When does the tail 1/r³ + 1/r⁶ outside a hard core first bind in the s wave? Pointwise and averaged bounds

Take H = −∇² − g v(r) (ħ = 1, mass ½) in the continuum in three dimensions, with v(r) = 1/r³ + 1/r⁶ outside a hard core at r = 1, where the wavefunction vanishes. Bound states with ℓ = 0 appear at g = g₁, g₂, …. Write the radial function at zero energy as f/r, and bound g₁ by iterating from f₀ = 1. Compare the start 1 − 1/r⁴, and the case of ℓ = 1.

Bounds are rounded outwards (lower ones down, upper ones up), and Temple's parameter ρ is rounded down. Errors and gaps come from the printed numbers.

Let h = Gf be the bounded solution of −h″ = v f with h(1) = 0. G has a positive kernel and eigenvalues 1/gⱼ, so g₁ lies between the extremes of f/Gf for any positive f (Collatz–Wielandt). Put fₙ₊₁ = Gfₙ.

v f₀ = 1/r³ + 1/r⁶
f₁ = 11/20 − 1/(2r) − 1/(20r⁴)
f₀/f₁ has its minimum 1/(11/20) = 20/11 ≈ 1.8182 at r = ∞, and diverges at r = 1. Indeed f₀ − (20/11)f₁ = z(10 + z³)/11 ≥ 0, with z = 1/r.
v f₁ = 11/(20r³) − 1/(2r⁴) + 11/(20r⁶) − 11/(20r⁷) − 1/(20r¹⁰)
f₂ = 1441/7200 − 11/(40r) + 1/(12r²) − 11/(400r⁴) + 11/(600r⁵) + 1/(1440r⁸)
f₁/f₂ has its minimum (11/20)/(1441/7200) = 360/131 ≈ 2.7481 at r = ∞, and has its maximum, from the slopes, (7/10)/(109/900) = 630/109 ≈ 5.7798 at r = 1. Indeed f₁ − (360/131)f₂ = z(1 − z)(670 + 70z + 70z² + 137z³ + 5z⁴ + 5z⁵ + 5z⁶)/2620 ≥ 0, with z = 1/r.
v f₂ = 1441/(7200r³) − 11/(40r⁴) + 1/(12r⁵) + 1441/(7200r⁶) − 121/(400r⁷) + 61/(600r⁸) − 11/(400r¹⁰) + 137/(7200r¹¹) + 1/(1440r¹⁴)
f₃ = 298891/4717440 − 1441/(14400r) + 11/(240r²) − 1/(144r³) − 1441/(144000r⁴) + 121/(12000r⁵) − 61/(25200r⁶) + 11/(28800r⁸) − 137/(648000r⁹) − 1/(224640r¹²)
f₂/f₃ has its minimum (1441/7200)/(298891/4717440) = 4720716/1494455 ≈ 3.1588 at r = ∞, and has its maximum, from the slopes, (109/900)/(52861/1638000) = 198380/52861 ≈ 3.7529 at r = 1. Then f₄ is found in the same way, but not written out.

G is symmetric, so aᵢ₊ⱼ = ∫₁^∞ v fᵢ fⱼ dr depends only on i + j, and each aₖ/aₖ₊₁ is a Rayleigh quotient above g₁.
a₀ = 1/2 + 1/5 = 7/10 = 0.7
a₁ = 11/40 − 1/6 + 11/100 − 11/120 − 1/180 = 109/900 ≈ 0.1211111, a₀/a₁ = 630/109 ≈ 5.779817
a₂ = 52861/1638000 ≈ 0.03227167, a₁/a₂ = 198380/52861 ≈ 3.752861
a₃ ≈ 0.0092445349, a₂/a₃ ≈ 3.490892
a₄ ≈ 0.0026964833, a₃/a₄ ≈ 3.428367

Temple's inequality needs a number ρ ≤ g₂. Here Tr G = ∫₁^∞ r v (1 − 1/r) dr = 11/20 = 0.55, so g₁ ≤ a₁/a₂ ≤ 3.753 gives g₂ ≥ 1/(11/20 − 1/3.753) ≥ 3.52. Likewise Tr G² = 22/225 ≈ 0.097778 gives g₂ ≥ 6.11. With ρ = 6.11, g₁ ≥ (ρaₖ₊₁ − aₖ)/(ρaₖ₊₂ − aₖ₊₁) if the numerator is positive, and k = 0 gives about 0.0399889/0.0760688. The row for fₙ gives the extremes of fₙ₋₁/fₙ, and then Temple's lower and Rayleigh's upper bound from the unrounded moments up to a₂ₙ, each pair with its relative gap.

iterate | least ratio | greatest | gap/g₁ | Temple | Rayleigh | gap/g₁
f₁ | 1.81 | none | open | 0.52 | 3.76 | 95%
f₂ | 2.74 | 5.78 | 89% | 3.348 | 3.429 | 2.4%
f₃ | 3.15 | 3.76 | 18% | 3.3992 | 3.4058 | 0.19%
f₄ | 3.318 | 3.491 | 5.1% | 3.40313 | 3.40375 | 0.018%

A validated node count gives 3.403527 < g₁ < 3.403528, and g₂ ≈ 11.00. Measured from the middle of that interval, the last step divided the least ratio's error by 3.0 and Rayleigh's by 10. Knowing g₂ ≥ 10.9 would raise Temple's bound at f₂ to 3.3996, and cut its error from 1.6% to 0.12%.

Starting instead from f₀ = 1 − 1/r⁴:
v f₀ = 1/r³ + 1/r⁶ − 1/r⁷ − 1/r¹⁰
f₁ = 181/360 − 1/(2r) − 1/(20r⁴) + 1/(30r⁵) + 1/(72r⁸)
f₀/f₁ has its minimum 1/(181/360) = 360/181 ≈ 1.9890 at r = ∞, and has its maximum, from the slopes, 4/(19/45) = 180/19 ≈ 9.4737 at r = 1. Indeed f₀ − (360/181)f₁ = z(1 − z)(180 + 180z + 180z² + 17z³ + 5z⁴ + 5z⁵ + 5z⁶)/181 ≥ 0, with z = 1/r.
v f₁ = 181/(360r³) − 1/(2r⁴) + 181/(360r⁶) − 11/(20r⁷) + 1/(30r⁸) − 1/(20r¹⁰) + 17/(360r¹¹) + 1/(72r¹⁴)
f₂ = 41413/235872 − 181/(720r) + 1/(12r²) − 181/(7200r⁴) + 11/(600r⁵) − 1/(1260r⁶) + 1/(1440r⁸) − 17/(32400r⁹) − 1/(11232r¹²)
f₁/f₂ has its minimum (181/360)/(41413/235872) = 592956/207065 ≈ 2.8636 at r = ∞, and has its maximum, from the slopes, (19/45)/(673/6825) = 8645/2019 ≈ 4.2818 at r = 1.
a₀ = 1/2 + 1/5 − 1/3 − 2/9 + 1/10 + 1/13 = 188/585 ≈ 0.3213675
a₁ = 2825741/34459425 ≈ 0.08200198, a₀/a₁ = 11074140/2825741 ≈ 3.919022
a₂ ≈ 0.02313153, a₁/a₂ ≈ 3.545030
So a₁/a₂ gives g₁ ≤ 3.55, an error of 4.3% instead of 10%, and f₁/f₂ lies between 2.86 and 4.29, a gap of 42% instead of 89%.

For ℓ = 1, the radial function is f/r², −h″ + 2h′/r = v f with h(1) = 0, and aᵢ₊ⱼ = ∫₁^∞ v fᵢ fⱼ dr/r². From f₀ = 1:
v f₀ = 1/r³ + 1/r⁶
f₁ = 2/7 − 1/(4r) − 1/(28r⁴)
f₀/f₁ has its minimum 1/(2/7) = 7/2 = 3.5 at r = ∞, and diverges at r = 1. Indeed f₀ − (7/2)f₁ = z(7 + z³)/8 ≥ 0, with z = 1/r.
v f₁ = 2/(7r³) − 1/(4r⁴) + 2/(7r⁶) − 2/(7r⁷) − 1/(28r¹⁰)
f₂ = 4233/86240 − 1/(14r) + 1/(40r²) − 1/(98r⁴) + 1/(140r⁵) + 1/(2464r⁸)
f₁/f₂ has its minimum (2/7)/(4233/86240) = 24640/4233 ≈ 5.8209 at r = ∞, and has its maximum, from the slopes, (11/28)/(251/10780) = 4235/251 ≈ 16.873 at r = 1. Indeed f₁ − (24640/4233)f₂ = z(1 − z)(2807 + 343z + 343z² + 744z³ + 40z⁴ + 40z⁵ + 40z⁶)/16932 ≥ 0, with z = 1/r.
a₀ = 1/4 + 1/7 = 11/28 ≈ 0.3928571
a₁ = 1/14 − 1/20 + 2/49 − 1/28 − 1/308 = 251/10780 ≈ 0.02328386, a₀/a₁ = 4235/251 ≈ 16.87251
a₂ = 1637/724416 ≈ 0.002259751, a₁/a₂ = 84336/8185 ≈ 10.30373
a₃ ≈ 0.00024298943, a₂/a₃ ≈ 9.299793
a₄ ≈ 0.000026996122, a₃/a₄ ≈ 9.000901
Tr G³ = 481/301840 ≈ 0.0015936 and g₁ ≤ a₁/a₂ ≤ 10.304 allow ρ = 11.3. Temple's quotient at f₂ is about 0.000486029/0.0000620667, so the moments give 7.83 ≤ g₁ ≤ 9.01, while f₁/f₂ lies between 5.82 and 16.88. These gaps are 13% and 125% of the node count's g₁ ≈ 8.823.